The magnetization curve of the spin-½ Heisenberg bond-alternating chain

Each cell n ∈ ℤ has spins aₙ and bₙ of length ½ (ħ = 1), and

H = H₀ − h Sᶻ_total, with H₀ = Σₙ [aₙ·bₙ + 0.75 bₙ·aₙ₊₁].

Bound M, the ground state's Sᶻ per cell, for h ≥ 0.

Bounds on energies, M and h are rounded outwards (lower ones down, upper ones up). Widths come from the printed bounds.

Let e(h) be the ground-state energy per cell. At h = 0.4, the translates of

K = 0.2 a₁·b₁ + 0.6 a₂·b₂ + 0.2 a₃·b₃ + 0.375 b₁·a₂ + 0.375 b₂·a₃ − 0.1 aᶻ₁ − 0.2 aᶻ₂ − 0.1 aᶻ₃ − 0.1 bᶻ₁ − 0.2 bᶻ₂ − 0.1 bᶻ₃

add up to H. The lowest sectors of K begin at −0.620 for total Sᶻ = −1 (15 states), −0.8423 for 0 (20), −0.840 for 1 (15) and −0.626 for 2 (6). So e(0.4) ≥ −0.843.

Below, L ≤ e comes in the same way from clusters of up to nine spins, with the best added operator that cancels between translates. These are separate certificates, which are not printed, and L(0.4) = −0.8207 improves on the bound from K. A matrix-product state with ⟨H₀⟩ ≤ ε and magnetization m (both rounded safely) gives e ≤ U = ε − hm, rounded up. Reversing all spins shows that M ≥ 0 for h > 0. A ground state at h is a trial state at h′, so (h′ − h)M ≤ U(h) − L(h′), and the best h′ on each side gives the last column. A cluster certificate proves M = 1 for h > 1.751.

h | ε | m | U | L | proved M
0 | −0.8163 | 0 | −0.8163 | −0.8195 | within ±0.011
0.2 | −0.8163 | 0 | −0.8163 | −0.8195 | 0 to 0.022
0.4 | −0.8163 | 0 | −0.8163 | −0.8207 | 0 to 0.15
0.6 | −0.7486 | 0.1438 | −0.8348 | −0.846 | 0.07 to 0.25
0.8 | −0.6942 | 0.2216 | −0.8714 | −0.883 | 0.12 to 0.32
1 | −0.6219 | 0.3018 | −0.9237 | −0.935 | 0.20 to 0.41
1.2 | −0.5221 | 0.3923 | −0.9928 | −1.004 | 0.28 to 0.49
1.4 | −0.3775 | 0.5032 | −1.0819 | −1.09 | 0.38 to 0.61
1.6 | −0.1396 | 0.661 | −1.1972 | −1.2021 | 0.53 to 0.83
1.8 | 0.4375 | 1 | −1.3625 | −1.3625 | 1

The trial energy −0.8163 exceeds L(0.4) by at most 0.0044, so M ≤ 0.0044/(0.4 − h) below 0.4. For 0 < h ≤ 0.3, this keeps M within 0 to 0.044. The trial state at h = 0 has, averaged over n, ⟨aₙ·bₙ⟩ = −0.663 and ⟨bₙ·aₙ₊₁⟩ = −0.205.

At h = 0.2, the rows 0 and 0.4 give (−0.8195 + 0.8163)/0.2 ≤ M ≤ (−0.8163 + 0.8207)/0.2. That interval depends on the cluster (a run of sites in the order a₁, b₁, a₂, …) as follows. The row a₁…b₃ beats the −0.843 of K on the same cluster, because K has only simple weights and no other added operator.

best of up to three clusters of each length, by the sum of both L | L(0) | L(0.4) | M(0.2) | width, as a part of saturation | time
a₁b₁a₂ | −0.889 | −0.949 | 0 to 0.67 | 67% | 0.03 s
a₁…b₂ | −0.889 | −0.889 | 0 to 0.37 | 37% | 0.05 s
a₁…a₃ | −0.838 | −0.845 | 0 to 0.15 | 15% | 0.07 s
a₁…b₃ | −0.838 | −0.839 | 0 to 0.12 | 12% | 0.1 s
a₁…a₄ | −0.8242 | −0.827 | 0 to 0.054 | 5.4% | 0.2 s
a₁…b₄ | −0.8242 | −0.8248 | 0 to 0.043 | 4.3% | 0.4 s
first table (up to 9 spins) | −0.8195 | −0.8207 | 0 to 0.022 | 2.2% | 6 s

The rounded table can't prove an exactly flat plateau, but it limits how wide one can be. A state of magnetization M has ⟨H₀⟩ ≥ L + hM for every row of the first table. To be a ground state it must lie at or below every trial energy, which is possible only between the fields listed here for chosen values of M.

M | ⟨H₀⟩ ≥ | lowest h | highest h
0 | −0.8195 | 0 | (−0.7486 + 0.8195)/0.1438 ≤ 0.50
1/2 | −0.39 | (−0.39 + 0.5221)/(0.5 − 0.3923) ≥ 1.22 | (−0.1396 + 0.39)/(0.661 − 0.5) ≤ 1.56